Raising a lower bound with dressed operators: one Be–Se σ and one π bond and one empty orbital of BeSe at 1.86 Å

BeSe, with its nuclei 1.86 Å apart along z. We keep 4 electrons in 5 localized RHF/def2-SVP orbitals, and freeze the other 34. Filled in the mean field: 1 = σ(Be–Se), 2 = π(Be–Se). Empty: 3 = sp(Be), 4 = π*(Be–Se), 5 = σ*(Be–Se).

Let a_p and b_p remove an up and a down electron from orbital p, and E_pq = a_p†a_q + b_p†b_q. Then H = Σ h_pq E_pq + ½ Σ (pq|rs) (E_pq E_rs − δ_qr E_ps) is defined by these rounded integrals, with h_pq = h_qp and (pq|rs) = (qp|rs) = (rs|pq). Any others are set to zero. That can drop small repulsion integrals. With that and the rounding, this H is only a model of the active space. Energies are in millihartree.
h11 = −1877, h22 = −1383, h33 = −976, h44 = −1040, h55 = −996, h13 = 106, h15 = 123, h24 = 79, h35 = −108
(11|11) = 514, (11|22) = 374, (11|33) = 279, (11|44) = 332, (11|55) = 407, (22|22) = 369, (22|33) = 220, (22|44) = 289, (22|55) = 330, (33|33) = 428, (33|44) = 316, (33|55) = 260, (44|44) = 334, (44|55) = 305, (55|55) = 357
(12|12) = 53, (13|13) = 17, (14|14) = 20, (15|15) = 69, (23|23) = 5, (24|24) = 61, (25|25) = 19, (34|34) = 32, (35|35) = 6, (45|45) = 31
(11|13) = −52, (11|15) = −39, (11|24) = −10, (11|35) = −3, (22|13) = −27, (22|15) = −45, (22|24) = −51, (22|35) = 3, (33|13) = 19, (33|15) = 37, (33|24) = 57, (33|35) = −15, (44|13) = −3, (44|15) = 20, (44|24) = 28, (55|13) = −30, (55|15) = −27, (55|24) = −12
(12|14) = 8, (12|25) = −5, (12|34) = 10, (12|45) = 32, (13|15) = 10, (13|24) = 10, (14|23) = 4, (14|25) = 16, (14|34) = 15, (14|45) = 17, (15|24) = 48, (15|35) = −5, (23|25) = 2, (23|34) = 10, (23|45) = 3, (24|35) = −3, (25|34) = 8, (25|45) = 6, (34|45) = 16

E₀ is the lowest energy of this finite-basis H for 4 electrons with total spin 0. ⟨H⟩ is linear in the moments γ_pq = ⟨E_pq⟩ and Γ(pq|rs) = ⟨E_pq E_rs⟩ − δ_qr γ_ps, the spin-free one- and two-electron reduced density matrices (RDMs). As H is real, we can take the state to be real, with γ_pq = γ_qp and Γ(pq|rs) = Γ(rs|pq) = Γ(qp|sr). Minimizing ⟨H⟩ over all values of the moments that meet a chosen set of necessary conditions is a semidefinite program, and gives a lower bound (the variational 2-RDM method, or bootstrap).

Our operators are the excitations E_pq, the triplet excitations M_pq = √6 b_p†a_q, the singlet pairs S_pq = b_q a_p + b_p a_q, the triplet pairs T_pq = √6 a_q a_p, the hole pairs S† and T†, and c_p = √2 a_p and c†. The square roots only clear fractions. Averaging a state over all directions of its spin leaves γ and Γ unchanged, so we always do so, for trial states too. Then γ and Γ determine the averages of our operators' products. Normal ordering gives
⟨S_pq†S_rs⟩ = Γ(pr|qs) + Γ(ps|qr)
⟨T_pq†T_rs⟩ = Γ(pr|qs) − Γ(ps|qr)
For holes, add 2δ_pq w_rs + 2δ_rs w_pq − δ_ps w_rq − δ_rq w_ps to each Γ(pq|rs), where w = δ − γ.

The N-representability conditions that we impose are:
- Sum rules, two for the number of electrons and one for the total spin: Σ γ_pp = 4, Σ_r Γ(pq|rr) = 3γ_pq and Σ_r Γ(pr|rq) = 0.
- Box bounds: 0 ≤ γ_pp ≤ 2, 0 ≤ Γ(pp|qq) ≤ 4, and any other γ is within ±1 and Γ within ±2.
- ⟨A†A⟩ ≥ 0 for each single operator A above.
- The square O†O has ⟨O†O⟩ ≥ 0 for every real combination O of the operators in a chosen basis, so that their moment matrix ⟨A†B⟩ is positive semidefinite. It has a block for each type of operator, and the constant 1 counts as type E. Complete blocks give the P (S, T), Q (S†, T†) and G (E, M) conditions.

This H is small enough to diagonalize, so we do that first. To make a trial state, we take the main kets of the exact lowest state, and optimize and round their amplitudes. This trial state, which we don't normalize, gives an upper bound. In its kets, pq creates the singlet pair a_p†b_q† + a_q†b_p†, and pp creates a_p†b_p†.
ψ = 200|11 22⟩ − 24|11 44⟩ + 10|11 24⟩ − 9|22 55⟩ + 5|12 45⟩ − 5|15 24⟩ − 4|11 55⟩ − 3|22 33⟩ − 3|22 35⟩ − 3|22 44⟩ + 2|12 34⟩ − 2|13 24⟩ + 2|15 44⟩ + 2|44 55⟩ − |11 35⟩
Its energy is U ≈ −4266.127, and its correlation energy, counted from its first ket, is 19.1. The orbitals hold 1.99, 1.96, 0.00, 0.04 and 0.01 electrons. By the gap we mean U minus the lower bound, and by a gain or loss a rise or fall of the lower bound. We also solve with complete blocks beforehand, and use that bound and E₀ to judge our progress and decide when to stop.

We start with these operators in the basis:
Complete blocks: E, M
The bound is then −4269.25.

The solver's cost grows with the size of the moment matrix, so here we add dressed operators: fixed combinations of up to 8 terms, each of which takes only one row. To find candidates, we take the matrix that each block would have if it were complete, as 1 − θ times its value at the minimizer plus θ times its value in ψ. We search it for small submatrices with a negative eigenvalue, and round the lowest eigenvectors of the most promising. There are three ways to use each: imposing only its own square, adding it to the basis as one operator, so that it can mix with the others in its block, and adding each of its terms separately. Each way includes the one before. At each step we try each candidate as one operator, and keep the one that gains most. Afterwards we compare the three ways for the winner and a random sample of the others. Choices are made before rounding, and ties or very near ties are broken arbitrarily. Gains, losses and computed bounds follow from the rounded gaps, so a very small gain or loss shows as zero. Moments, matrix entries, weights and other diagnostics are each rounded from unrounded values, so they can disagree in the last digits, or show as zero when small. Numbers are computed in floating point unless they are called proved. Proved bounds are rounded outwards, and the windows between them come from the printed numbers, as do percentages. By the minimizer we mean the optimal moments, taken near their analytic centre if they aren't unique.

The dual solution is a certificate: it writes ⟨H⟩ as the bound plus nonnegative terms, such as weighted squares. A term's slack is its value in ψ, so the slacks add up to the gap and show where the bound, or ψ, falls short. In a tight certificate, an operator's square can therefore have a large weight only if the operator nearly annihilates ψ. A certificate's split into squares isn't unique, so squares that we quote in different places can come from different splits.

Step 1. The gap is 3.12. We try 11 candidates, and show 5.
Slack in each block or other part of the certificate, leaving out any that rounds to zero: single operators 0.05, E 1.37, M 1.70.
The minimizer has Γ(22|22) = 1.90 (1.94 in ψ) and Γ(25|25) = −0.12 (−0.04 in ψ; coefficient 19 in ⟨H⟩, counting every term with this moment). For A = S11†, B = S22†, C = S44† and D = S55†,
⟨A†A⟩ = 4 − 4γ11 + 2Γ(11|11) = 0.015
⟨A†B⟩ = 2Γ(12|12) = 0.003, ⟨B†B⟩ = 4 − 4γ22 + 2Γ(22|22) = 0.074
⟨A†C⟩ = 2Γ(14|14) = −0.13, ⟨B†C⟩ = 2Γ(24|24) = −0.51, ⟨C†C⟩ = 4 − 4γ44 + 2Γ(44|44) = 3.90
⟨A†D⟩ = 2Γ(15|15) = −0.27, ⟨B†D⟩ = 2Γ(25|25) = −0.24, ⟨C†D⟩ = 2Γ(45|45) = 0.02, ⟨D†D⟩ = 4 − 4γ55 + 2Γ(55|55) = 3.94
So O = A + B + 0.2C + 0.1D has ⟨O†O⟩ = −0.067, against 0.026 in ψ.
θ | O | ⟨O†O⟩ | in ψ | gain from its square | as one operator | as separate terms
0 | S33 + 0.9 S44 + 0.7 S55 + 0.2 S22 + 0.1 S11 | −0.18 | 0.031 | 0.73 | 0.73 | 0.94
0 | S33 + 0.9 S44 + 0.1 S22 | −0.073 | 0.0041 | 0.32 | 0.32 | 0.36
0 | S11† + 0.9 S22† + 0.1 S33† + 0.1 S44† + 0.1 S55† | −0.076 | 0.041 | 0.51 | 0.51 | 0.87
0 | S11† + S22† + 0.2 S44† + 0.1 S55† | −0.067 | 0.026 | 0.32 | 0.32 | 0.45
0.7 | S11† + S22† + 0.14 S44† + 0.1 S55† | −0.071 | 0.010 | 0.42 | 0.42 | 0.45
We keep S33 + 0.9 S44 + 0.7 S55 + 0.2 S22 + 0.1 S11. To see why S44 and S22 go together, note that S44|11 44⟩ = S22|11 22⟩. These kets have amplitudes −24 and 200 in ψ, so they cancel in S44 + 0.12 S22. Its square averages to 0.0018 in ψ, against 0.058 for S44 alone.

Step 2. The gap is 2.388. We try 14 candidates, and show 5.
Terms with most slack, taking at most one from each block: the square of M12 + 0.54 M45 + 0.4 M54 + 0.38 M25 + … with weight 23 has 0.29; the square of S33 + 0.9 S44 + 0.7 S55 + 0.2 S22 + … with weight 9.2 has 0.29.
The minimizer has Γ(22|44) = 0.009 (0.014 in ψ) and Γ(12|54) = −0.0085 (−0.0054 in ψ; coefficient 64 in ⟨H⟩). For A = T24 and B = T15,
⟨A†A⟩ = Γ(22|44) − Γ(24|42) = 0.0004
⟨A†B⟩ = Γ(12|54) − Γ(14|52) = −0.0070, ⟨B†B⟩ = Γ(11|55) − Γ(15|51) = 0.007
So O = A + 0.6B has ⟨O†O⟩ = −0.0055, against 0.0013 in ψ.
θ | O | ⟨O†O⟩ | in ψ | gain from its square | as one operator | as separate terms
0 | S11† + S22† + 0.1 S44† + 0.1 S55† | −0.045 | 0.015 | 0.225 | 0.225 | 0.305
0.7 | S11† + 0.8 S22† + 0.1 S44† + 0.07 S55† + 0.04 S35† + 0.02 S33† | −0.047 | 0.0017 | 0.399 | 0.399 | 0.597
0.7 | S22† + 0.9 S11† + 0.14 S44† + 0.07 S55† | −0.044 | 0.0049 | 0.259 | 0.259 | 0.305
0 | T24 + 0.6 T15 | −0.0055 | 0.0013 | 0.074 | 0.074 | 0.076
0.7 | T24 + 0.8 T15 | −0.0063 | 0.00083 | 0.073 | 0.073 | 0.076
We keep S11† + 0.8 S22† + 0.1 S44† + 0.07 S55† + 0.04 S35† + 0.02 S33†. Note that S11†|22 55⟩ = S55†|11 22⟩. These kets have amplitudes −9 and 200 in ψ, so they cancel in S11† + 0.045 S55†. Its square averages to 0.0036 in ψ, against 0.012 for S11† alone.

Step 3. The gap is 1.989. We try 14 candidates, and show 6.
The minimizer has Γ(13|13) = −0.082 (−0.03 in ψ; coefficient 17 in ⟨H⟩), Γ(33|35) = 0.0046 (0.000 in ψ; coefficient −30 in ⟨H⟩), Γ(11|11) = 1.97, Γ(13|15) = −0.02, Γ(33|33) = 0.0014, Γ(33|55) = 0.008 and Γ(35|53) = 0.002. For O = S33 − 0.4 S35 + 0.04 S11,
⟨O†O⟩ = 2Γ(33|33) + 0.16[Γ(33|55) + Γ(35|53)] + 0.0032Γ(11|11) − 1.6Γ(33|35) + 0.16Γ(13|13) − 0.064Γ(13|15) = 0.0028 + 0.0016 + 0.0063 − 0.0074 − 0.0131 + 0.0013 = −0.0085, against 0.0039 in ψ.
θ | O | ⟨O†O⟩ | in ψ | gain from its square | as one operator | as separate terms
0 | S33 − 0.4 S35 + 0.04 S11 | −0.0085 | 0.0039 | 0.079 | 0.127 | 0.135
0.7 | S33 + 0.9 S55 + 0.5 S44 + 0.4 S24 + 0.3 S15 + 0.08 S11 + 0.06 S22 | −0.028 | 0.0019 | 0.187 | 0.227 | 0.303
0 | S11† − 0.2 S13† + 0.06 S55† + 0.04 S33† + 0.02 S44† | −0.0070 | 0.0059 | 0.148 | 0.230 | 0.237
0.7 | S11† + 0.05 S55† + 0.03 S35† + 0.02 S33† + 0.02 S44† | −0.0045 | 0.00048 | 0.084 | 0.115 | 0.198
0 | T15 + 0.9 T24 − 0.3 T13 | −0.010 | 0.0006 | 0.254 | 0.254 | 0.254
0.7 | T15 + 0.9 T24 − 0.4 T13 | −0.011 | 0.0005 | 0.232 | 0.232 | 0.254
We keep T15 + 0.9 T24 − 0.3 T13. The operator T13 − 0.4 T15 takes an electron from the combination of orbitals φ3 − 0.4φ5 (where φ_p is orbital p), which holds only 0.000 electrons. So its square averages to only 0.000076 in ψ, against 0.00073 for T13 alone.

Step 4. The gap is 1.735. We try 15 candidates, and show 5.
Terms with most slack: the square of E15 − 0.86 E55 + 0.78 E24 + 2.53 + … with weight 103 has 0.28; the square of S33 + 0.9 S44 + 0.7 S55 + 0.2 S22 + … with weight 7.1 has 0.22; the square of M12 + 0.65 M25 + 0.22 M21 + 0.21 M54 + … with weight 16 has 0.20.
The minimizer has Γ(22|35) = 0.010 (0.006 in ψ; coefficient 6 in ⟨H⟩) and Γ(22|55) = 0.012 (0.016 in ψ). For A = T25, B = T23, C = T14 and D = T12,
⟨A†A⟩ = Γ(22|55) − Γ(25|52) = 0.0215
⟨A†B⟩ = Γ(22|35) − Γ(23|52) = 0.0157, ⟨B†B⟩ = Γ(22|33) − Γ(23|32) = 0.010
⟨A†C⟩ = Γ(12|45) − Γ(15|42) = −0.0493, ⟨B†C⟩ = Γ(12|43) − Γ(13|42) = −0.024, ⟨C†C⟩ = Γ(11|44) − Γ(14|41) = 0.116
⟨A†D⟩ = Γ(12|25) − Γ(15|22) = 0.02, ⟨B†D⟩ = Γ(12|23) − Γ(13|22) = −0.05, ⟨C†D⟩ = Γ(11|24) − Γ(12|41) = 0.24, ⟨D†D⟩ = Γ(11|22) − Γ(12|21) = 5.81
So O = A − 0.6B + 0.3C − 0.02D has ⟨O†O⟩ = −0.0068, against 0.0028 in ψ.
θ | O | ⟨O†O⟩ | in ψ | gain from its square | as one operator | as separate terms
0.7 | S33 + 0.9 S55 + 0.8 S44 + 0.5 S24 + 0.3 S15 + 0.1 S22 + 0.08 S11 | −0.036 | 0.0020 | 0.211 | 0.217 | 0.301
0 | S11† + 0.7 S22† − 0.5 S24† − 0.4 S15† − 0.3 S13† + 0.1 S55† + 0.08 S44† + 0.03 S33† | −0.013 | 0.012 | 0.068 | 0.148 | 0.346
0.7 | S11† + 0.5 S22† − 0.3 S24† − 0.2 S15† + 0.06 S44† + 0.06 S55† + 0.03 S35† + 0.02 S33† | −0.0079 | 0.00079 | 0.118 | 0.133 | 0.289
0 | T25 − 0.6 T23 + 0.3 T14 − 0.02 T12 | −0.0068 | 0.0028 | 0.085 | 0.085 | 0.105
0.7 | T34 − 0.4 T45 + 0.2 T23 + 0.1 T14 + 0.02 T12 | −0.0041 | 0.00034 | 0.043 | 0.043 | 0.090
We keep S33 + 0.9 S55 + 0.8 S44 + 0.5 S24 + 0.3 S15 + 0.1 S22 + 0.08 S11. Note that S55|22 55⟩ = S11|11 22⟩. These kets have amplitudes −9 and 200 in ψ, so they cancel in S55 + 0.045 S11. Its square averages to 0.0017 in ψ, against 0.010 for S55 alone.

Step 5. The gap is 1.518. We try 14 candidates, and show 6.
The minimizer has Γ(13|13) = −0.07 (−0.03 in ψ; coefficient 17 in ⟨H⟩) and Γ(15|15) = −0.105 (−0.090 in ψ; coefficient 69 in ⟨H⟩). For A = S11†, B = S55†, C = S33† and D = S44†,
⟨A†A⟩ = 4 − 4γ11 + 2Γ(11|11) = 0.0127
⟨A†B⟩ = 2Γ(15|15) = −0.210, ⟨B†B⟩ = 4 − 4γ55 + 2Γ(55|55) = 3.95
⟨A†C⟩ = 2Γ(13|13) = −0.140, ⟨B†C⟩ = 2Γ(35|35) = 0.01, ⟨C†C⟩ = 4 − 4γ33 + 2Γ(33|33) = 3.95
⟨A†D⟩ = 2Γ(14|14) = −0.075, ⟨B†D⟩ = 2Γ(45|45) = 0.02, ⟨C†D⟩ = 2Γ(34|34) = 0.01, ⟨D†D⟩ = 4 − 4γ44 + 2Γ(44|44) = 3.89
So O = A + 0.05B + 0.04C + 0.02D has ⟨O†O⟩ = −0.0047, against 0.0047 in ψ.
θ | O | ⟨O†O⟩ | in ψ | gain from its square | as one operator | as separate terms
0 | S45 + 0.07 S12 | −0.0045 | 0.00045 | 0.048 | 0.048 | 0.048
0.7 | S34 + S45 + 0.3 S23 + 0.1 S12 | −0.023 | 0.0006 | 0.122 | 0.122 | 0.123
0 | S11† + 0.05 S55† + 0.04 S33† + 0.02 S44† | −0.0047 | 0.0047 | 0.063 | 0.149 | 0.158
0 | S11† − 0.2 S13† + 0.05 S55† + 0.03 S33† + 0.02 S44† | −0.0058 | 0.0035 | 0.125 | 0.221 | 0.236
0.7 | T34 − 0.4 T45 + 0.3 T23 + 0.1 T14 + 0.02 T12 | −0.0046 | 0.00031 | 0.055 | 0.055 | 0.118
0 | T34 + 0.1 T14 | −0.0020 | 0.0012 | 0.058 | 0.058 | 0.058
We keep S11† − 0.2 S13† + 0.05 S55† + 0.03 S33† + 0.02 S44†. Since S13† puts an electron into the nearly full σ(Be–Se), it nearly annihilates ψ, and its square averages to only 0.014 there.

Step 6. The gap is 1.297. We try 15 candidates, and show 6.
Slack by part: box bounds 0.01, single operators 0.03, E 0.84, M 0.26, S 0.02, S† 0.11, T 0.03.
Terms with most slack: the square of E15 + 0.85 E24 − 0.67 E55 + 2.24 + … with weight 88 has 0.27; the square of S11† + 0.24 S22† − 0.14 S13† + 0.06 S55† + … with weight 58 has 0.11; the square of M25 + 0.59 M14 − 0.55 M43 + 0.54 M45 + … with weight 13 has 0.09.
The minimizer has Γ(13|44) = −0.010 (−0.003 in ψ; coefficient −6 in ⟨H⟩) and Γ(14|43) = 0.005 (0.000 in ψ; coefficient 30 in ⟨H⟩). For A = T34, B = T25, C = T14 and D = T45,
⟨A†A⟩ = Γ(33|44) − Γ(34|43) = 0
⟨A†B⟩ = Γ(23|54) − Γ(24|53) = 0.0034, ⟨B†B⟩ = Γ(22|55) − Γ(25|52) = 0.022
⟨A†C⟩ = Γ(13|44) − Γ(14|43) = −0.0157, ⟨B†C⟩ = Γ(12|45) − Γ(15|42) = −0.049, ⟨C†C⟩ = Γ(11|44) − Γ(14|41) = 0.116
⟨A†D⟩ = Γ(34|45) − Γ(35|44) = −0.0009, ⟨B†D⟩ = Γ(24|55) − Γ(25|54) = −0.004, ⟨C†D⟩ = Γ(14|45) − Γ(15|44) = 0.017, ⟨D†D⟩ = Γ(44|55) − Γ(45|54) = 0.011
So O = A + 0.6B + 0.4C − 0.3D has ⟨O†O⟩ = −0.0066, against 0.0019 in ψ.
θ | O | ⟨O†O⟩ | in ψ | gain from its square | as one operator | as separate terms
0.7 | S33 − 0.8 S55 − 0.7 S44 − 0.4 S35 − 0.2 S24 − 0.1 S22 − 0.04 S11 | −0.023 | 0.0005 | 0.029 | 0.049 | 0.121
0.7 | S33 − 0.4 S44 − 0.4 S55 − 0.05 S22 | −0.0091 | 0.00064 | 0.024 | 0.025 | 0.065
0 | T34 + 0.6 T25 + 0.4 T14 − 0.3 T45 | −0.0066 | 0.0019 | 0.068 | 0.068 | 0.096
0 | T34 + 0.5 T25 + 0.4 T14 | −0.0048 | 0.0038 | 0.034 | 0.034 | 0.080
0.7 | T34 + 0.3 T25 − 0.3 T45 + 0.2 T14 + 0.01 T12 | −0.0041 | 0.00042 | 0.063 | 0.063 | 0.112
0 | T34 + 0.01 T12 | −0.00089 | 0.000002 | 0.026 | 0.026 | 0.027
We keep T34 + 0.6 T25 + 0.4 T14 − 0.3 T45. Since T45 takes an electron from the nearly empty σ*(Be–Se), it nearly annihilates ψ, and its square averages to only 0.0048 there.

Step 7. The gap is 1.229. We try 14 candidates, and show 5.
The minimizer has Γ(13|13) = −0.061 (−0.029 in ψ; coefficient 17 in ⟨H⟩), Γ(33|35) = 0.0029 (0.0004 in ψ; coefficient −30 in ⟨H⟩), Γ(11|11) = 1.97, Γ(13|15) = −0.03, Γ(33|33) = 0.0003, Γ(33|55) = 0.006 and Γ(35|53) = 0.003. For O = S33 − 0.3 S35 + 0.03 S11,
⟨O†O⟩ = 2Γ(33|33) + 0.09[Γ(33|55) + Γ(35|53)] + 0.0018Γ(11|11) − 1.2Γ(33|35) + 0.12Γ(13|13) − 0.036Γ(13|15) = 0.0006 + 0.0008 + 0.0035 − 0.0035 − 0.0073 + 0.0011 = −0.0048, against 0.0016 in ψ.
θ | O | ⟨O†O⟩ | in ψ | gain from its square | as one operator | as separate terms
0 | S33 − 0.3 S35 + 0.03 S11 | −0.0048 | 0.0016 | 0.057 | 0.079 | 0.093
0 | S22† − 0.8 S24† + 0.7 S11† − 0.6 S15† − 0.4 S13† + 0.1 S44† + 0.1 S55† + 0.04 S35† | −0.016 | 0.015 | 0.029 | 0.043 | 0.108
0.7 | S22† − 0.5 S24† + 0.45 S11† − 0.3 S15† + 0.1 S44† + 0.05 S55† + 0.03 S35† | −0.0071 | 0.0018 | 0.036 | 0.043 | 0.108
0 | T25 − 0.9 T34 − 0.6 T23 + 0.2 T14 − 0.03 T12 | −0.0094 | 0.0056 | 0.062 | 0.067 | 0.095
0.7 | T34 + 0.5 T23 − 0.5 T25 − 0.1 T14 + 0.02 T12 | −0.0051 | 0.00079 | 0.069 | 0.069 | 0.095
We keep S33 − 0.3 S35 + 0.03 S11. Note that S33|22 33⟩ = S11|11 22⟩. These kets have amplitudes −3 and 200 in ψ, so they cancel in S33 + 0.015 S11. Its square averages to 0.000017 in ψ, against 0.00087 for S33 alone.

With 7 dressed operators, the bound is −4267.277 and the gap is 1.150. We stop here, because the gap meets our target of 1.166. We did try 14 more candidates, which would have gained up to 0.089, but we leave them out. The operators' squares alone would leave a gap of 1.287, and their separate terms (22 operators) would leave 1.011.
For comparison, a greedy search with up to 7 plain operators picks these, with the gap after each: S11, S22, S33 and S44 → 2.457; S55 → 2.177; S35 → 2.070. It takes one more step, to a gap of 2.045 with 7 operators added in all, but we undo it because it gains less per operator than this search's threshold for a last step, about 1.3% of the gap. For the dressed operators the threshold was 0.5%, so the comparison isn't on equal terms.

Completing every block, which gives all of P, Q and G, would leave a gap of 0.786. Adding the T1 and T2 conditions as well, ⟨O†O + OO†⟩ ≥ 0 for every cubic O, would leave 0.264.

The sum-of-squares certificate for the conditions that we chose, rounded to rational numbers and verified in exact arithmetic, proves E₀ ≥ −4267.277. These are some of its main squares:
weight | operator | slack
286 | E15 + 0.28 E24 − 0.25 E55 + 0.76 + … | 0.13
125 | E12 + 0.55 E54 + 0.27 E14 + 0.24 E34 + … | 0.12
67 | E55 + 0.76 E11 − 0.44 E53 − 2.26 + … | 0.08
58 | E24 − 0.3 E22 + 0.22 E35 + 0.48 + … | 0.13
42 | M15 + 0.58 M24 − 0.28 M13 − 0.18 M55 + … | 0.02
17 | M13 + 0.94 M24 + 0.75 M11 + 0.65 M22 + … | 0.05

With the trial state, we have proved −4267.277 ≤ E₀ ≤ −4266.127, a window of 1.150, or 6.0% of ψ's correlation energy. Our earlier diagonalization gave E₀ ≈ −4266.387, so the lower bound is off by 0.890 and the upper by 0.260.